Sums of squares for the gap of a 6-state chain with a matrix-product ground state

On an infinite chain with the states |0⟩, |1⟩, |2⟩, |3⟩, |4⟩, |5⟩, Ω has amplitudes ⋯A(s₁)A(s₂)⋯, where
A(0) = [[0,1,0], [0,0,2], [0,0,0]]
A(1) = [[0,0,0], [0,0,0], [2,0,0]]
A(2) = [[2,0,0], [0,−1,0], [0,0,−1]]
A(3) = [[0,0,0], [1,0,0], [0,−2,0]]
A(4) = [[0,1,0], [0,0,−2], [0,0,0]]
A(5) = [[0,0,0], [1,0,0], [0,2,0]]
In H = Σhᵢ, each h = 3P₁ + P₂ + 2P₃ + P₄ + P₅ + P₆ acts on 2 adjacent sites. The P's project on the spans of these vectors:
P₁: |11⟩; |13⟩; |15⟩; |31⟩; |51⟩
P₂: |00⟩ + |04⟩; |00⟩ − |40⟩; |00⟩ + |44⟩
P₃: |01⟩ + |41⟩; |10⟩ − |14⟩; |01⟩ − |32⟩ − |52⟩; |10⟩ + |14⟩ − |23⟩ + |25⟩; |10⟩ − |23⟩ − |25⟩ − |32⟩; |10⟩ + |23⟩ + |25⟩ + |52⟩
P₄: |02⟩ − |20⟩ + |24⟩ − |42⟩; 2|02⟩ + |20⟩ + |24⟩ + 2|42⟩
P₅: |03⟩ − |45⟩; |05⟩ − |43⟩; |30⟩ − |54⟩; |34⟩ − |50⟩; |03⟩ − |05⟩ + 2|30⟩ + 2|34⟩ + 2|50⟩ + 2|54⟩; 7|03⟩ + 8|05⟩ − 8|22⟩ − |30⟩ + |34⟩ + 9|43⟩ + 8|45⟩
P₆: |21⟩ − |33⟩; |21⟩ − |35⟩; |21⟩ + |53⟩; |21⟩ + |55⟩; |12⟩ + |33⟩ + |35⟩
Bound the bulk gap Δ.

All bounds are rounded outwards (lower ones down, upper ones up). The percentage width comes from the printed bounds, as does the percentage after “at least”, which is rounded down.

The entries of A(s₁)A(s₂) give the 2-site states that occur in Ω:
(1,1): |03⟩ + |05⟩ + 4|22⟩ + |43⟩ + |45⟩
(1,2): −|02⟩ + 2|20⟩ + 2|24⟩ − |42⟩
(1,3): 2|00⟩ − 2|04⟩ + 2|40⟩ − 2|44⟩
(2,1): 4|01⟩ − |23⟩ − |25⟩ + 2|32⟩ − 4|41⟩ + 2|52⟩
(2,2): −4|03⟩ + 4|05⟩ + |22⟩ + |30⟩ + |34⟩ + 4|43⟩ − 4|45⟩ + |50⟩ + |54⟩
(2,3): −2|02⟩ − 2|20⟩ + 2|24⟩ + 2|42⟩
(3,1): 4|12⟩ − 2|21⟩ − 2|33⟩ − 2|35⟩ + 2|53⟩ + 2|55⟩
(3,2): 2|10⟩ + 2|14⟩ + 2|23⟩ − 2|25⟩ + 2|32⟩ − 2|52⟩
(3,3): |22⟩ − 4|30⟩ + 4|34⟩ + 4|50⟩ − 4|54⟩
They span 9 of 36 dimensions. Products of length 2 span all 3×3 matrices and 3 sites have exactly 9 zero-energy states. So on any longer stretch those differ only by their end indices, and Ω is the infinite chain's only one.

The transfer map E(X) = ΣA(s)XA(s)ᵀ is [[4,2,0], [2,1,8], [4,8,1]] on X₁₁,X₂₂,X₃₃, −2 on X₁₂ (likewise transposed), −2 on X₁₃ (likewise transposed) and 1 on X₂₃ (likewise transposed). From (x + 2)⁴(x − 1)²(x³ − 6x² − 59x + 192) = 0 its top eigenvalue is λ = 9.983, with left eigenvector L = diag(1, 1.076, 0.9580) and right R = diag(1, 2.992, 3.109). The next in modulus is −6.81, so the correlation length is 2.61.

One site has density matrix [[0.2279,0,0,0,−0.1446,0], [0,0.0533,0,0,0,0], [0,0,0.1419,0,0,0], [0,0,0,0.1745,0,−0.1446], [−0.1446,0,0,0,0.2279,0], [0,0,0,−0.1446,0,0.1745]]. A single mode Σₓe^(ikx)(Oₓ − ⟨O⟩)Ω is orthogonal to Ω, so Δ is at most its energy f/S, where f and S are the Fourier sums over all x of ⟨O₀†HOₓ⟩ and of the connected Cₓ = ⟨O₀†Oₓ⟩. Cₓ and S come from unrounded values. The 9 best distinct bounds from the |s⟩⟨t|, with k the best multiple of π/2 or π/3 for each O:
O | ⟨O⟩ | C₀, C₁, C₂ | f | k | S | Δ ≤
|0⟩⟨0| | 0.228 | 0.176, −0.0346, 0.0176 | 0.272 − 0.00945 cos k | π | 0.364 | 0.774
|0⟩⟨2| | 0 | 0.142, 0.0103, 0.00354 | 0.2140 + 0.01755 cos k | 0 | 0.1695 | 1.37
|0⟩⟨3| | 0 | 0.175, −0.0179, 0.00360 | 0.2557 − 0.03772 cos k | π | 0.2194 | 1.34
|0⟩⟨4| | −0.145 | 0.207, −0.0382, 0.0308 | 0.27229 + 0.0073894 cos k | π | 0.47053 | 0.563
|2⟩⟨1| | 0 | 0.0533, −0.0107, 0.00214 | 0.0357 − 0.00425 cos k | π | 0.0801 | 0.499
|2⟩⟨2| | 0.142 | 0.122, 0.0108, 0.00328 | 0.1899 − 0.08800 cos k | 0 | 0.1523 | 0.670
|2⟩⟨3| | 0 | 0.175, 0.0130, 0.00220 | 0.18469 + 0.0051616 cos k | 0 | 0.20505 | 0.926
|3⟩⟨3| | 0.175 | 0.144, −0.0251, 0.0216 | 0.2314 − 0.008667 cos k | π | 0.3239 | 0.742
|3⟩⟨5| | −0.145 | 0.154, −0.0262, 0.0301 | 0.2314 − 0.003697 cos k | π | 0.3784 | 0.622
Optimizing a plane wave of one tensor B that replaces the A's on 1, 2 sites (45, 270 parameters, 0.1 s) gives Δ ≤ 0.0591, 0.0531 at k = π.

Lower bounds. Let εₘ be the least nonzero level of m consecutive terms with open ends. Terms more than 1 apart commute, so their products are ≥ 0, and ‖h‖ ≤ 3. Squaring the block and adding its translates, as Knabe did, then gives Δ ≥ (mεₘ − 3)/(m − 1), which no length below makes positive. More flexibly, a semidefinite program makes Σᵢⱼhᵢhⱼ/(m − |i − j|) − γΣhᵢ/m + Y⊗1 − 1⊗Y ≥ 0 on the block, where Y acts on the excited states of m − 1 terms, within each class of strings that they connect. Over all translates Y cancels and only distant products are missing, so H² ≥ γH and Δ ≥ γ.
m | largest matrix | εₘ ≥ | unknowns in Y | γ | seconds
2 | 42 | 0.0725 | 71 | fails (≈ −0.44) | 0.08
3 | 224 | 0.0940 | 3092 | 0.0240 | 10

What mattered at m = 3. Each version of that inequality is limited by a worst block state (uncertified), whose products at distance 0, 1, … add up to about the best γ, in units of its energy. With Y = 0 it has 40, 52, 8% of its energy on successive terms, whereas Y forces equal shares.
version | % of its energy in the leading parts of h | products by distance | γ
Y = 0 | P₅: 87, P₄: 9, P₂: 4 | 1.000, −1.373, 0.044 | none
no products beyond distance 1 | P₅: 36, P₄: 23, P₆: 15, P₃: 14, the rest: 12 | 1.145, −1.300 | none
full | P₆: 27, P₄: 26, P₅: 26, P₃: 20, the rest: 1 | 1.1957, −1.2422, 0.0706 | 0.0240
The best trial state puts <1, <1, 32, 44, 12, 12% of its energy in P₁, P₂, P₃, P₄, P₅, P₆.

So 0.0240 ≤ Δ ≤ 0.0531, a width of 55% of the upper bound. The level ε₃ exceeds Δ by at least 77%. A ring of 5 sites has gap 0.205 (uncertified), but these bounds are for the infinite chain.